Li₂He⁷⁺ as a scalene triangle: a lower bound from the local energy of a combination of Slater functions

An electron moves around these fixed nuclei, with positions (x, y, z) in bohr:
  1: charge 2 at (−0.82, 0.27, 0)
  2: charge 3 at (−0.26, −0.3, 0)
  3: charge 3 at (0.51, 0.21, 0)
E is the ground-state energy. In atomic units, without the constant repulsion between the nuclei, H = −∇²/2 + V, where V is the sum over the nuclei of −(charge)/(distance from the nucleus). Write Δ for ∇².
A variational calculation with many Gaussians gives E ≈ −10.737 (computed). The task is to prove a lower bound without a basis set.

Terms that are alike share a coefficient, and are written as sums:
  Σ is over all the nuclei
  Σ_A is over nucleus 1
  Σ_C is over nucleus 3
  Σ_K is over the pair (1, 2), 0.80 apart
  Σ_L is over the pair (2, 3), 0.92 apart
  Σ_M is over the pair (1, 3), 1.3 apart
  Σ_T is over the triple (1, 2, 3)
Inside a sum, a, b and d are the electron's distances from the first, second and third nucleus. So |∇a| = 1 and Δa = 2/a, and c = ∇a·∇b is the cosine of the angle between the directions to the two nuclei. Also r² = x² + y² + z².

For a positive function P, which may have cusps but no kink across a surface, the local energy of φ = P is
  W = Hφ/φ = V − ΔP/(2P).
For any state ψ, integration by parts gives ⟨ψ|H − W|ψ⟩ = ∫|∇ψ − ψ∇φ/φ|²/2 ≥ 0, so E ≥ inf W (Barta's inequality). If P is a linear combination of fixed functions, W ≥ a given bound is one linear constraint on the coefficients for each point, so the best bound comes from linear programs, and needs no integrals. Only a few constraints are active. Adding a multiple of f to P changes W at the rate ((V − W)f − Δf/2)/P. The sum of these rates, weighted by the active constraints' Lagrange multipliers, is the rate at which the best bound starts to change, so it gives the coefficient's sign. The exception is an f that outgrows P far away, as a negative coefficient would then make P negative. Limits are for ε → 0⁺. Where W diverges, the constraint is that its leading coefficient is not negative, and the rates are those of that coefficient. The rates use the printed coefficients. Multipliers and optimized values are only computed. The multipliers add up to 1, apart from those where W diverges, and negligible ones are left out. “Proved” means that P > 0 and W ≥ the bound were verified for all configurations by interval arithmetic on boxes, with 1/r as a coordinate far away, and with each pole bounded through its coefficient. Proved bounds are rounded down, and the gaps and their percentages come from the bounds and E as printed.

Far away, W tends to −k²/2 if P falls off as exp(−kr), so the bound can only approach E if k ≤ √(−2E) ≈ 4.63. Start with equal orbitals on all the nuclei, P = Σ(exp(−4a)). At a nucleus, W has a pole with coefficient 4/P minus the charge. For one nucleus of each kind:
  nucleus 1: P ≈ 1.046, coefficient 1.824
  nucleus 2: P ≈ 1.066, coefficient 0.752
  nucleus 3: P ≈ 1.030, coefficient 0.883
No pole is negative, and E ≥ −14.8 is proved, which leaves a gap of 4.1 to the computed E. W is lowest at (0.02, 0.06, 0), 0.46 from nucleus 2, which is constraint (1).

Each new term comes from a scan of simple ones, with exponents and constants sized from the variational calculation. Every candidate in turn is added, with all the coefficients roughly optimized, and is set aside if that fails or makes them very large. One of the rest is picked by how close its bound comes to the computed E, with a penalty for a long formula. The other candidates shown are sampled afterwards, favouring those that gain, but leaving out any that beat it or nearly tie. Pairs of the candidates shown are tried too, though some may be skipped. A pair is kept only if it looks clearly better than those tried that include the term picked and have no tiny coefficient. The search also tries dropping a term that it added earlier. These tries are reported only when they are adopted.

Round 1. About 130 candidates are tried for a term βf, including these:
  f = Σ_L((b² − a²) exp(−6b)), Δf = Σ_L((12a²/b − 36b − 36a² + 24ac + 36b²) exp(−6b)).
  f = Σ_M(ab exp(−5a − 5b)), Δf = Σ_M((2a/b + 2b/a − 10a(2 + c) − 10b(2 + c) + 2c + 50ab(1 + c)) exp(−5a − 5b)).
  f = Σ_T(exp(−1.4a − 1.4b − 1.4d)).
  f = Σ_M(ab exp(−3a − 3b)), Δf = Σ_M((2a/b + 2b/a − 6a(2 + c) − 6b(2 + c) + 2c + 18ab(1 + c)) exp(−3a − 3b)).
  f = Σ_M((b − a) exp(−4b)), Δf = Σ_M((−2/a + 2/b − 16 + 8a/b − 16a + 16b + 8c) exp(−4b)).
With all the coefficients optimized again:
  f | rate at (1) | best β | bound
  Σ_L((b² − a²) exp(−6b)) | 1.5 | 0.36 | −14.4
  Σ_M(ab exp(−5a − 5b)) | 0.015 | 310 | −13.8
  Σ_T(exp(−1.4a − 1.4b − 1.4d)) | 1.7 | 4.7 | −12.0
  Σ_M(ab exp(−3a − 3b)) | 0.14 | 24 | −13.3
  Σ_M((b − a) exp(−4b)) | 2.7 | 0.39 | −13.9
Keep Σ_T(exp(−1.4a − 1.4b − 1.4d)), so that P = Σ(exp(−4a)) + β Σ_T(exp(−1.4a − 1.4b − 1.4d)).
With β = 4.7, E ≥ −12.05 is proved, which leaves a gap of 1.3.
At the optimum, the active constraints are:
  (1) (0.27, −0.25, 0), 0.52 from nucleus 3: multiplier 0.56
  (2) (−0.38, −0.22, 0), 0.14 from nucleus 2: multiplier 0.44

Round 2. About 130 candidates are tried for a term γf, including these:
  f = Σ_M(exp(−3.2a − 0.8b)), Δf = Σ_M((−6.4/a − 1.6/b + 0.64(17 + 8c)) exp(−3.2a − 0.8b)).
  f = Σ_K(exp(−2a − 2b)/(a + b)), Δf = Σ_K((−4/(a(a + b)) − 4/(b(a + b)) + 8(1 + c)/(a + b) − 2/(a(a + b)²) − 2/(b(a + b)²) + 8(1 + c)/(a + b)² + 4(1 + c)/(a + b)³) exp(−2a − 2b)).
  f = Σ_M((b − a) exp(−4b)).
  f = Σ_K(exp(−5a − 5b)), Δf = Σ_K((−10/a − 10/b + 50 + 50c) exp(−5a − 5b)).
  f = Σ_L((a − b)² exp(−2a − 2b)), Δf = Σ_L((4(a − b)/a − 4(a − b)²/a − 4(a − b)/b − 4(a − b)²/b + 4(1 − c) + 8(1 + c)(a − b)²) exp(−2a − 2b)).
  f = Σ_A(a³ exp(−4a)), Δf = Σ_A((12a − 32a² + 16a³) exp(−4a)). It outgrows P far away, so γ ≥ 0.
  f = Σ_A(a² exp(−4a)), Δf = Σ_A((6 − 24a + 16a²) exp(−4a)). It outgrows P far away, so γ ≥ 0.
With all the coefficients optimized again:
  f | rates at (1), (2) | weighted sum | best γ | bound
  Σ_M(exp(−3.2a − 0.8b)) | −0.067, −0.74 | −0.36 | −1.7 | −11.70
  Σ_K(exp(−2a − 2b)/(a + b)) | −0.27, 2.9 | 1.1 | 0.031 | −12.01
  Σ_M((b − a) exp(−4b)) | 1.1, −0.011 | 0.61 | 0.27 | −11.98
  Σ_K(exp(−5a − 5b)) | −0.013, 0.46 | 0.20 | 0.20 | −12.00
  Σ_L((a − b)² exp(−2a − 2b)) | −0.84, 0.55 | −0.23 | −0.11 | −12.02
  Σ_A(a³ exp(−4a)) | 0.0032, −0.25 | −0.11 | no gain (meaning under about 1% of what is left to gain)
  Σ_A(a² exp(−4a)) | −0.030, −0.35 | −0.17 | no gain
Keep Σ_M(exp(−3.2a − 0.8b)), so that P = Σ(exp(−4a)) + β Σ_T(exp(−1.4a − 1.4b − 1.4d)) + γ Σ_M(exp(−3.2a − 0.8b)).
With γ = −1.7 and β = 6.4, E ≥ −11.71 is proved, which leaves a gap of 0.97.
At the optimum, the active constraints are:
  (1) (0.36, −0.28, 0), 0.51 from nucleus 3: multiplier 0.73
  (2) (−0.1, −0.34, 0), 0.16 from nucleus 2: multiplier 0.27

Round 3. About 130 candidates are tried for a term δf, including these:
  f = y exp(−6√(0.2 + r²)), Δf = (36r²y/(0.2 + r²) + 6r²y/((0.2 + r²)√(0.2 + r²)) − 30y/√(0.2 + r²)) exp(−6√(0.2 + r²)).
  f = Σ_K(exp(−2a − 2b)), Δf = Σ_K((−4/a − 4/b + 8 + 8c) exp(−2a − 2b)).
  f = Σ_L((a − b) exp(−4a)), Δf = Σ_L((2/a − 2/b − 16 + 8b/a + 16a − 16b + 8c) exp(−4a)).
  f = Σ_K(exp(−3a − 3b)), Δf = Σ_K((−6/a − 6/b + 18 + 18c) exp(−3a − 3b)).
  f = z² exp(−4√(0.2 + r²))/(0.2 + r²), Δf = (2/(0.2 + r²) − 28z²/((0.2 + r²)√(0.2 + r²)) − 14z²/(0.2 + r²)² + 16r²z²/(0.2 + r²)² + 20r²z²/((0.2 + r²)²√(0.2 + r²)) + 8r²z²/(0.2 + r²)³) exp(−4√(0.2 + r²)).
  f = Σ_L(exp(−2a − 2b)), Δf = Σ_L((−4/a − 4/b + 8 + 8c) exp(−2a − 2b)).
With all the coefficients optimized again:
  f | rates at (1), (2) | weighted sum | best δ | bound
  y exp(−6√(0.2 + r²)) | −0.17, −0.058 | −0.14 | −2.6 | −11.48
  Σ_K(exp(−2a − 2b)) | −0.17, −0.63 | −0.29 | −0.23 | −11.64
  Σ_L((a − b) exp(−4a)) | 1.1, −0.66 | 0.62 | 0.062 | −11.68
  Σ_K(exp(−3a − 3b)) | −0.079, −0.30 | −0.14 | −0.37 | −11.66
  z² exp(−4√(0.2 + r²))/(0.2 + r²) | −0.46, −0.33 | −0.42 | −0.28 | −11.59
  Σ_L(exp(−2a − 2b)) | 0.98, 0.078 | 0.74 | 0.36 | −11.52
Keep y exp(−6√(0.2 + r²)), so that P = Σ(exp(−4a)) + β Σ_T(exp(−1.4a − 1.4b − 1.4d)) + γ Σ_M(exp(−3.2a − 0.8b)) + δy exp(−6√(0.2 + r²)).
With δ = −2.6, γ = −1.5 and β = 5.7, E ≥ −11.5 is proved, which leaves a gap of 0.76.

So far, P = Σ(exp(−4a)) + 5.7 Σ_T(exp(−1.4a − 1.4b − 1.4d)) − 1.5 Σ_M(exp(−3.2a − 0.8b)) − 2.6y exp(−6√(0.2 + r²))
gives E ≥ −11.5. The gap is 7.1% of the binding energy, −E.

The search went further, and tried other values of k. Those steps are left out, as each gained little or was not proved, but they did lead to a better bound. The best one proved is E ≥ −11.42, which leaves a gap of 0.68, and comes from
  P = Σ(exp(−4a)) + 5.7 Σ_T(exp(−1.4a − 1.4b − 1.4d)) − 1.5 Σ_M(exp(−3.2a − 0.8b)) − 2.6y exp(−6√(0.2 + r²)) − 0.29 Σ_C(exp(−4a)/(1 + a)).